Frustrating spins 5/2 on an edge-capped square

All 5 sites have spin s = 5/2. H = Σ J Sᵢ·Sⱼ over 6 bonds:
J = 3 on 1–5, 2–5
J = 1 on 1–4, 2–3
J = x on 1–2, 3–4
As x rises from 0, bound the first point x* at which the ground state's total spin changes.

Bounds are rounded outwards (lower ones down, upper ones up), and the intercepts and slopes of the states' lines are rounded up. Percentages come from the printed bounds.

Write H = A + xB. For x ≤ 0, Lieb–Mattis applies to the sublattices {1,2} and {3,4,5}, of spins 2×5/2 = 5 and 3×5/2 = 15/2, so S = 5/2. Let E be the lowest energy with S = 5/2, and F that of the other 12 sectors. Certified diagonalization (<0.1 s) gives, at x = 0:
S | multiplets | energy ≥ | slope ⟨B⟩ ≤
1/2 | 45 | −55.082 | 2.493
3/2 | 84 | −56.886 | 6.722
5/2 | 111 | −58.672 | 12.054
7/2 | 120 | −55.914 | 12.161
9/2 | 115 | −52.340 | 12.268
11/2 | 100 | −47.906 | 12.367
The 7 sectors left out have energy ≥ −42.524.

Split B into solvable pieces:
  S₁·S₂ ≥ −(5/2)×(5/2 + 1) = −8.75
  S₃·S₄ ≥ −(5/2)×(5/2 + 1) = −8.75
So B ≥ −8.75 − 8.75 = −17.5. By Weyl, F ≥ −56.886 − 17.5x while E's state at x = 0 gives E ≤ −58.671 + 12.054x, so x* ≥ 1.785/29.554 ≥ 0.0603.

E and F are concave, so they lie above their chords and below their states' lines ⟨A⟩ + x⟨B⟩. The spin holds while one of E's lines is under F's chords, and has changed once one of F's lines is under E's chords. A coarse scan first finds the spin changed at x = 0.5, so start there.
x = 0.5: E ≥ −52.811 with line −58.375 + 11.132x, and F ≥ −54.081 (S = 1/2) with line −54.729 + 1.298x.
  −58.671 + 12.054x minus F's chord is −1.785 at 0 and 1.437 at 0.5, so x* ≥ 0.5×1.785/3.222 ≥ 0.277.
  S = 3/2's line from x = 0, −56.885 + 6.722x, minus E's chord is 1.787 at 0 and −0.713 at 0.5, so x* ≤ 0.5×1.787/2.5 ≤ 0.358.
x = 0.3: E ≥ −55.101 with line −58.609 + 11.696x, and F ≥ −54.939 (S = 3/2) with line −56.796 + 6.196x.
  [0, 0.3] is safe: at worst, at 0.3, −55.100 < −54.939.
  −58.609 + 11.696x minus F's chord is −0.1612 at 0.3 and 1.32 at 0.5, so x* ≥ 0.3 + 0.2×0.1612/1.4812 ≥ 0.3217.
  −56.796 + 6.196x minus E's chord is 0.1638 at 0.3 and −0.887 at 0.5, so x* ≤ 0.3 + 0.2×0.1638/1.0508 ≤ 0.3312.
x = 0.335: E ≥ −54.6925 with line −58.5875 + 11.627x, and F ≥ −54.7231 (S = 3/2) with line −56.7668 + 6.101x.
  −58.5875 + 11.627x minus F's chord is −0.1604 at 0.3 and 0.030645 at 0.335, so x* ≥ 0.3 + 0.035×0.1604/0.191045 ≥ 0.3293.
  −56.7668 + 6.101x minus E's chord is 0.1645 at 0.3 and −0.030465 at 0.335, so x* ≤ 0.3 + 0.035×0.1645/0.194965 ≤ 0.3296.

So 0.3293 ≤ x* ≤ 0.3296. The width is 0.091% of the lower end, and Weyl's bound reached 18% of that end. To first order in x, S = 3/2 would cross at (−56.886 + 58.672)/(12.054 − 6.722) ≈ 0.335. Classical spins start to cant near 0.349. Further diagonalization finds a ground state with S = 3/2 at x = 0.331; S = 1/2 at x = 0.5, 1, 1.5, 2 and 3; S = 3/2 at x = 5 and 10.